The Ising ferromagnet in a field on a two-dimensional net with coordination 2, 3 and 4, from its Lee–Yang zeros

The infinite net has sites A to E in each cell (r₁,r₂). The bonds are A–A(0,1), A–B, A–E(−1,0), B–D, C–C(0,1), C–D, D–E, E–E(0,1) and their translates, where a bare letter means cell 0. Relative to all spins up, each bond of unlike spins has weight u = e^(−2βJ) = 3/5, and each down spin z = e^(−2βh) = 2/3. Bound p = lim (ln Z)/N per site.

Bounds, including that on the zeros' angle, are rounded outwards (lower ones down, upper ones up). Gaps come from the printed numbers.

By Lee and Yang all zeros lie at z = e^(iθ), so p is the mean of g(x) = ½ ln(1/9 + (2/3)x) over x = 2 − 2cos θ in [0, 4], and g's derivatives alternate in sign. The cluster expansion p = Σ bₖzᵏ gives cₖ = ⟨cos kθ⟩ = −k bₖ, and then ⟨x⟩ = 2 − 2c₁, ⟨x²⟩ = 6 − 8c₁ + 2c₂, and so on.

A cell has one site of coordination 2, two sites of coordination 3 and two sites of coordination 4, eight bonds, no triangles and one four-ring. Expanding the density of down spins on Weitz's tree of self-avoiding walks gives, per cell of five sites:
5b₁ = u² + 2u³ + 2u⁴, so c₁ = −657/3125
5b₂ = u³ + (5/2)u⁴ − u⁶ − u⁷ − 4u⁸, so c₂ ≈ −0.1593
5b₃ = u⁴ + 4u⁵ + (1/3)u⁶ − 10u⁷ − u⁸ + (8/3)u⁹ − 12u¹⁰ + 4u¹¹ + (38/3)u¹², so c₃ ≈ −0.09352
5b₄ = 2u⁵ + (13/2)u⁶ − u⁷ − (99/4)u⁸ − 8u⁹ + 24u¹⁰ − 4u¹¹ − (57/2)u¹² + 30u¹³ + (139/2)u¹⁴ − 19u¹⁵ − 48u¹⁶, so c₄ ≈ −0.05936
5b₅ = 5u⁶ + 12u⁷ − 13u⁸ − 60u⁹ + (11/5)u¹⁰ + 100u¹¹ − 45u¹² − 92u¹³ + 108u¹⁴ + (742/5)u¹⁵ + 126u¹⁶ − 204u¹⁷ − 383u¹⁸ + 96u¹⁹ + (1002/5)u²⁰, so c₅ ≈ −0.03388
5b₆ = u⁶ + 10u⁷ + (43/2)u⁸ − (128/3)u⁹ − 159u¹⁰ + 74u¹¹ + (2495/6)u¹² − 278u¹³ − 730u¹⁴ + 772u¹⁵ + (2345/2)u¹⁶ − 540u¹⁷ − (2425/3)u¹⁸ − 803u¹⁹ − 1121u²⁰ + (3926/3)u²¹ + 2096u²² − 501u²³ − (2668/3)u²⁴, so c₆ ≈ −0.01594
The next cₖ are about 0.00101, 0.00805, 0.0172, 0.0246, 0.0315, 0.0258, 0.0155, 0.00232.

For k = 0, 1, …, the moments mₖ = ⟨xᵏ⟩ begin 1, 7564/3125, then about 7.36339, 24.5830, 86.0055, 309.374. The means of (4 − x)xᵏ begin 4936/3125, then about 2.31853, 4.87051, 12.3267, 34.6482. These means, and the rules and series below, use the unrounded cₖ.

A Gauss, Radau or Lobatto rule replaces the spectrum by a few weighted nodes with the same moments up to order K, fixing none, one or both ends of x's range as nodes. The others are the roots of a polynomial that is orthogonal under the weight which vanishes at those ends. The rule integrates a Hermite interpolant of g, whose remainder has one sign, so rules with a node at 0 give lower bounds and the others upper bounds.
K = 1: Lobatto gives 0.3949 g(0) + 0.6051 g(4) ≈ −0.434 + 0.309, so p ≥ −0.125.
   Gauss gives g(2.420), so p ≤ 0.273.
K = 2: Radau gives 0.20434 g(0) + 0.7957 g(3.042) ≈ −0.2245 + 0.3025, so p ≥ 0.078.
   Radau gives 0.6238 g(1.468) + 0.3762 g(4) ≈ 0.027 + 0.192, so p ≤ 0.219.
K = 3: Lobatto gives 0.1190 g(0) + 0.5811 g(2.101) + 0.2999 g(4) ≈ −0.131 + 0.120 + 0.153, so p ≥ 0.142.
   Gauss, from the roots of x² − 4.4928x + 3.5113, gives 0.42974 g(1.0074) + 0.5703 g(3.485) ≈ −0.0526 + 0.2537, so p ≤ 0.202.
K = 4: Radau, from the roots of x² − 5.141x + 5.483, gives 0.07347 g(0) + 0.4449 g(1.510) + 0.4816 g(3.631) ≈ −0.0807 + 0.0248 + 0.2237, so p ≥ 0.167.
   Radau, from the roots of x² − 3.5287x + 2.0962, gives 0.3150 g(0.7560) + 0.4543 g(2.773) + 0.2307 g(4) ≈ −0.0765 + 0.1528 + 0.1178, so p ≤ 0.195.

Gaps are relative to the last row's midpoint, p ≈ 0.189, and some odd K are skipped.
K | p ≥ | p ≤ | gap/p
5 | 0.178 | 0.192 | 7.4%
6 | 0.1837 | 0.1899 | 3.3%
7 | 0.1861 | 0.1892 | 1.6%
8 | 0.1874 | 0.1890 | 0.85%
10 | 0.18833 | 0.18872 | 0.21%
12 | 0.188574 | 0.188670 | 0.051%
14 | 0.188634 | 0.188659 | 0.013%
These rules and 14 exact moments took 8 s. Up to K = 1 the lower rules don't beat the trivial p ≥ 0. The cluster expansion begins with about 0.14016 + 0.035393 + 0.0092361 + 0.0029315 ≈ 0.1877. Over a range of z, K = 8 gives:
z | p ≥ | p ≤
1/10 | 0.021853 | 0.021854
1/4 | 0.058089 | 0.058090
1/2 | 0.12997 | 0.13014
2/3 | 0.1874 | 0.1890
3/4 | 0.2186 | 0.2223
9/10 | 0.275 | 0.290

The magnetization is M = ⟨(5/9)/(1/9 + (2/3)x)⟩. That function's derivatives have the opposite signs, so the K = 14 rules swap sides and give 0.49105 ≤ M ≤ 0.49164. The lowest node of the upper rule for p, x = 0.279, proves that zeros come within 0.535 radians of z = 1.